The ³K terms of f¹⁰ with contact repulsion: a test of Hund's first rule by pair counting

Ten spin-½ fermions occupy the 14 states of one l = 3 shell, without spin–orbit coupling. With n_λ the number of pairs of orbital angular momentum λ,
H = 100 n₀ + 27 n₂ + 18 n₄ + 23 n₆,
scaled and rounded from a contact repulsion. Bound E, the lowest of the two ³K terms, and compare it with the term that Hund's rules pick.

Bounds are rounded outwards (lower ones down, upper ones up), and the distance to Hund's term up. Gaps and percentages come from the printed numbers.

Hund's term ⁵I occurs once and contains the determinant with m = 3, …, −3 up and m = 3, 2, 1 down. That has n₀ = 3/7, n₁ = 30/7, n₂ = 15/7, n₃ = 32/3, n₄ = 27/7, n₅ = 379/21 and n₆ = 39/7, so E(⁵I) ≈ 298.29.

Minimizing ⟨H⟩ over mean n_λ ≥ 0, under conditions that every state obeys, bounds E from below. Of the 45 pairs, spin 1 makes Y = n₁ + n₃ + n₅ = S(S + 1)/2 + 3·10·8/8 = 31 triplets. L = 7 fixes X = 2 n₁ + 6 n₂ + 12 n₃ + 20 n₄ + 30 n₅ + 42 n₆ at 56 + 10·8·12 = 1016. So E ≥ 252.0, at n₃ = 97/9, n₄ = 14 and n₅ = 182/9. The squares of the charge and spin multipoles of rank k ≤ 6 can't be negative: G_k = 10 + 2 Σ R_k n_λ ≥ 0 and G′_k = 30 + 2 (Σ_(λ odd) − 3 Σ_(λ even)) R_k n_λ ≥ 0, with the 6j symbol R_k = 7(−1)^λ{3 3 λ; 3 3 k}. The four holes form pairs too. In a channel of w = 2λ + 1 (singlet) or 3(2λ + 1) (triplet) states, reordering the operators counts h_λ = n_λ + w(1 − 2·10/14) ≥ 0 of them, so n₀ ≥ 3/7, n₁ ≥ 27/7, n₂ ≥ 15/7, n₃ ≥ 9, n₄ ≥ 27/7, n₅ ≥ 99/7 and n₆ ≥ 39/7. With v particles unpaired (the seniority), the quasi-spin Casimir gives n₀ = (10 − v)(6 − v)/28. Only v = 4 occurs here, so n₀ = 3/7.

Each step imposes the violated condition that raises the bound most. Only the closest runners-up are named, and bounds come from the unrounded minima.
1. Imposing n₀ ≥ 3/7 gives E ≥ 287.1, at n₀ = 3/7, n₃ = 649/63, n₄ = 95/7 and n₅ ≈ 20.70. In its place, G′₄ (which was −25) would give 283.8, n₆ ≥ 39/7 would give 279.8 and n₂ ≥ 15/7 would give 271.2.
2. G′₄ = 30 − (198 n₀ − 11 n₁ − 99 n₂ + 11 n₃ + 97 n₄ + 17 n₅ + 9 n₆)/33 is −26.6 there. Imposing G′₄ ≥ 0 gives E ≥ 321.3, at n₀ = 3/7, n₁ = 12, n₄ = 74/11, n₅ = 19 and n₆ = 527/77. In its place, n₆ ≥ 39/7 would give 315.0, n₂ ≥ 15/7 would give 306.4 and G₂ (which was −23) would give 305.0.
3. Imposing n₃ ≥ 9 gives E ≥ 326.2, at n₀ = 3/7, n₁ = 489/70, n₃ = 9, n₄ = 316/55, n₅ ≈ 15.01 and n₆ ≈ 7.83. In its place, G₃ (which was −17) would give 326.0.
4. Imposing n₂ ≥ 15/7 gives E ≥ 327.8, at n₀ = 3/7, n₁ = 219/70, n₂ = 15/7, n₃ = 9, n₄ ≈ 7.15, n₅ ≈ 18.87 and n₆ ≈ 4.28. In its place, G′₁ (which was −11) would give 326.7.
5. G₂ = 10 + (60 n₀ + 45 n₁ + 19 n₂ − 10 n₃ − 30 n₄ − 25 n₅ + 25 n₆)/30 is −5.40 there. Imposing G₂ ≥ 0 gives E ≥ 335.1, at n₀ = 3/7, n₁ = 30/7, n₂ = 15/7, n₃ = 9, n₄ = 437/77, n₅ = 124/7 and n₆ = 443/77. In its place, n₆ ≥ 39/7 would give 334.2.
Now all 19 hold. The linear program's multipliers give a certificate, in which no term after the first is negative in this sector. Using Σ n_λ = 45,
H = 25810/77 + (882/11) h₀ + (15/11) h₃ + (92/11) h₂ + (15/11) G₂ − (213/11) (Y − 31) + (5/44) (X − 1016) ≥ 25810/77.

The best ³K vector in 4 determinants, with n_λ ≈ 0.43, 4.34, 2.23, 9.67, 4.91, 16.98, 6.43, gives E ≤ 339.4. Its excess of 4.3 over 335.1 comes from the certificate's terms (multiplier times value in the unrounded state), led by (15/11)·1.85 for G₂ (59%), (15/11)·0.672 for h₃ (21%) and (92/11)·0.0842 for h₂ (16%). The other 4% is rounding. The linear program (2 ms) leaves a gap of 10% of 41.2, that vector's distance to ⁵I. For O cubic in the fermion operators, O†O + OO† ≥ 0 has no three-body part. These T1 and T2 conditions (90 ms) raise the bound to 337.5 (gap 4.6%).
So 39.2 ≤ E − E(⁵I) ≤ 41.2, with the lower bound from the run with T1 and T2, whose own certificate isn't printed. The ³K terms obey Hund's first rule, as is proved from step 2 on.

Lower and upper bounds on the lowest term of each of these types, measured from ⁵I:
term | how many | linear program | + T1, T2 | at most
³P | 3 | 35.9 | 35.9 | 36.7
³D | 2 | 35.9 | 35.9 | 40.9
³F | 4 | 35.9 | 35.9 | 38.8
³G | 3 | 35.9 | 35.9 | 37.9
³H | 4 | 35.9 | 36.6 | 39.7
³I | 2 | 35.9 | 37.8 | 40.9
³K | 2 | 36.8 | 39.2 | 41.2
³L | 1 | 38.7 | 40.8 | 42.7
³M | 1 | 41.8 | 43.9 | 44.8